A trapped atom with Weyl spin–orbit coupling

A spin-½ particle in three continuum dimensions has H = ½p² + ½r² + 0.25σ·p + ½σ·L, with Pauli matrices σ and ħ = m = 1. Enclose E, the second level of total angular momentum J = 3/2.

Bounds, including intermediate ones, are rounded outwards (lower ones down, upper ones up). Relative gaps and percentages come from the printed numbers.

The oscillator states (n, ℓ) in this sector have ℓ = 1 or 2, and energy 2n + ℓ + 3/2. On them σ·L = 1 and −3. The term in σ·p joins (n, 1) to (n, 2), with the squared element 0.0625(n + 5/2), and (n, 2) to (n + 1, 1), with 0.0625(n + 1). The sector is a chain with energies aᵢ and bonds bᵢ from i to i + 1:
i | n, ℓ | aᵢ | bᵢ²
0 | 0, 1 | 3 | 5/32
1 | 0, 2 | 2 | 0.0625
2 | 1, 1 | 5 | 7/32
3 | 1, 2 | 4 | 0.125
4 | 2, 1 | 7 | 9/32
5 | 2, 2 | 6 | 0.1875
6 | 3, 1 | 9 | 0.34375
7 | 3, 2 | 8 | 0.25

Cutting the chain gives upper bounds. For lower bounds, Cauchy–Schwarz trades each bond b of the tail for shifts −w and −b²/w of its two sites. If the tail then stays above ε, there are at most as many levels below ε as negative pivots dᵢ = aᵢ − ε − bᵢ²/dᵢ₊₁.

Keep 3 sites, with w alternating between 0.27 and 0.035 from b₂ on. Site 3 becomes 4 − 0.035 − (7/32)/0.27 ≥ 3.15481, and site 4 becomes 7 − 0.27 − 0.125/0.035 ≥ 3.15857. Every two sites these rise by 1.8 and 0.21. At ε = 3.13327:
  d₂ = 1.86673 − 0.27 ≈ 1.59673
  d₁ = −1.13327 − 0.0625/1.59673 ≈ −1.1724125
  d₀ = −0.13327 + (5/32)/1.1724125 ≈ 0.0000022
With one negative pivot, E ≥ 3.13327. The plain cut at ε = 3.13386 has
  d₂ = 1.86614
  d₁ = −1.13386 − 0.0625/1.866 ≈ −1.16735
  d₀ = −0.13386 + (5/32)/1.16735 ≈ −0.000010
With two negative pivots, E ≤ 3.13386.

Keep 6 sites, with w alternating between 0.033 and 0.072 from b₅ on. Site 6 becomes 9 − 0.072 − 0.1875/0.033 ≥ 3.2461818181, and site 7 becomes 8 − 0.033 − 0.34375/0.072 ≥ 3.1926944444. Every two sites these rise by 0.11 and 1.1. At ε = 3.1332907641:
  d₅ = 2.8667092359 − 0.033 ≈ 2.83370924
  d₄ = 3.8667092359 − (9/32)/2.83370924 ≈ 3.767457698
  d₃ = 0.8667092359 − 0.125/3.767457698 ≈ 0.83353036303
  d₂ = 1.8667092359 − (7/32)/0.83353036303 ≈ 1.60427128558
  d₁ = −1.1332907641 − 0.0625/1.60427128558 ≈ −1.172249262305
  d₀ = −0.1332907641 + (5/32)/1.172249262305 ≈ 0.000000000095
With one negative pivot, E ≥ 3.1332907641. The plain cut at ε = 3.1332907721 has
  d₅ = 2.8667092279
  d₄ = 3.8667092279 − (9/32)/2.866709228 ≈ 3.7686002194
  d₃ = 0.8667092279 − 0.125/3.7686002194 ≈ 0.83354041383
  d₂ = 1.8667092279 − (7/32)/0.83354041383 ≈ 1.60427444205
  d₁ = −1.1332907721 − 0.0625/1.60427444205 ≈ −1.172249193653
  d₀ = −0.1332907721 + (5/32)/1.172249193653 ≈ −0.000000000099
With two negative pivots, E ≤ 3.1332907721.

In exact arithmetic, with gaps relative to the oscillator energy 1:
sites | first w | lower | upper | relative gap | seconds
2 | 0.041 | 3.1330 | 3.1374 | 0.0044 | 0.04
3 | 0.27 | 3.13327 | 3.13386 | 5.9e-4 | 0.04
4 | 0.034 | 3.133290 | 3.133316 | 2.6e-5 | 0.04
5 | 0.1 | 3.13329075 | 3.13329143 | 6.8e-7 | 0.04
6 | 0.033 | 3.1332907641 | 3.1332907721 | 8.0e-9 | 0.03

The eigenstate's weights on sites 0 to 5 are about 0.89498, 0.10176, 0.00247, 7.8e-4, 6.9e-6 and 2.4e-7 (uncertified). Second-order perturbation theory from site 0 gives 3 + (5/32)/1 ≈ 3.1563, which is above the best upper bound by 2.3% of 1.

The lowest level at four values of J:
J | without σ·p | lower | upper
1/2 | 1.5 | 1.17962 | 1.17963
3/2 | 2 | 1.84432 | 1.84433
5/2 | 2.5 | 2.38107 | 2.38108
7/2 | 3 | 2.89671 | 2.89672
Of these, J = 1/2 is the lowest.